Two-mode Dicke model of 4 qubits with a diamagnetic term and a direct dipole coupling

N = 4 qubits with Pauli matrices X, Y, Z couple to two untruncated modes through q = a + a†, q′ = b + b† and y = ΣXᵢ/√N. In units of a's quantum,
H = a†a + 4b†b + 0.75ΣZᵢ + 0.1q² + 0.25qy + 0.25q′y − 0.25y².
Enclose the ground energy E over all spin sectors, and ⟨q²⟩.

Bounds and percentage ranges are rounded outwards (lower ends down, upper ends up), and product states' energies are rounded up. Gaps and percentage errors come from the printed numbers.

With |A|² = A†A, a†a = |a − a†|²/4 + q²/4 − 1/2, so the commuting coordinates x = (q, q′, y) have the potential xᵀKx/4, with K = [1.4, 0, 0.5; 0, 4, 0.5; 0.5, 0.5, −1]. The qubits' splitting is Δ = 1.5. If their total spin were an oscillator (Holstein–Primakoff), the squared frequencies would be the eigenvalues of diag(1, 4, 1.5)(K + diag(0, 0, 1.5)), so z³ − 18.15z² + 33.575z − 8.7 = 0 and z ≈ 0.310, 1.74, 16.1. The unrounded roots estimate E as (Σ√z − 6.5)/2 − 3 ≈ −3.3055. A product state with ⟨X⟩ = 0, and each mode in its best Gaussian state, gives E ≤ −3.1583. Ritz's method on 16605 permutation-symmetric states about it gives E ≤ −3.2446, a gain of C ≈ 0.0863.

From below, subtract |A|²/4 for one operator A on each mode and each qubit, as if the ground state were a Gaussian in x.
For a: A = (a − a†) + 1.152q − 0.006q′ + 0.231y. Its commutator leaves (1.152 − 1)/2 = 0.076.
For b: A = 2(b − b†) − 0.012q + 1.996q′ + 0.2y. Its commutator leaves (3.992 − 4)/2 = −0.004.
For a qubit: A = −icY + 1.367(X − y/√4) + (0.269q + 0.117q′ + 0.879y)/√4. Its own X has the weight 1.367 + (0.879 − 1.367)/4 = 1.245, so c = 1.5/1.245 ≈ 1.2048 makes the commutator supply 0.75Z. In the sum over the group, Σ(X − y/√N)² = N − y² and its cross terms cancel, so the group costs 4(c² + 1.367²)/4 ≤ 3.3203.
Let W's rows be the linear forms in x that end each A. What is left of K is
K + diag(0, 0, 1.367²) − WᵀW = [0.000391, −0.000609, −0.000163; −0.000609, 0.002259, −0.000657; −0.000163, −0.000657, 0.002687].
That is positive semidefinite, with the nonzero pivots 3.9e-4, 0.0013, 0.0020, so E ≥ 0.076 − 0.004 − 3.3203 = −3.2483.

With more digits, and with parts of W left out:
restriction | lower bound | gap/C | time
no x in the modes' A (adiabatic) | −5.788 | 29 | 10 ms
W diagonal | −3.817 | 6.6 | 10 ms
no q or q′ in the qubits' A | −3.280 | 0.41 | 10 ms
no y in the modes' A | −3.337 | 1.1 | 10 ms
no restriction | −3.2466 | 0.023 | 10 ms
The oscillator estimate is too low by 68% to 71% of C.

Re-optimized squares give H + 0.05q² ≥ −3.2022 and H − 0.05q² ≥ −3.2952. Subtracting E ≤ −3.2446 and dividing shows 0.848 ≤ ⟨q²⟩ ≤ 1.012 in the ground state, where a's vacuum has 1.

With one thing changed, and C taken afresh in each row:
change | product state's ⟨X⟩ | its energy | oscillator estimate | E | gap/C
mode–qubit couplings × 0.25 | 0 | −3.15839 | −3.22960 | [−3.19891, −3.19849] | 0.010
× 0.5 | 0 | −3.15839 | −3.24275 | [−3.20798, −3.20736] | 0.013
× 0.75 | 0 | −3.1583 | −3.2666 | [−3.2236, −3.2225] | 0.017
× 1.5 | 0 | −3.1583 | unstable | [−3.3213, −3.3144] | 0.044
× 2 | 0.484 | −3.185 | unstable | [−3.458, −3.432] | 0.11
each N × 4 | 0 | −12.1583 | −12.3055 | [−12.2833, −12.2806] | 0.022
each N × 20 | 0 | −60.1583 | −60.3055 | [−60.3002, −60.2989] | 0.0092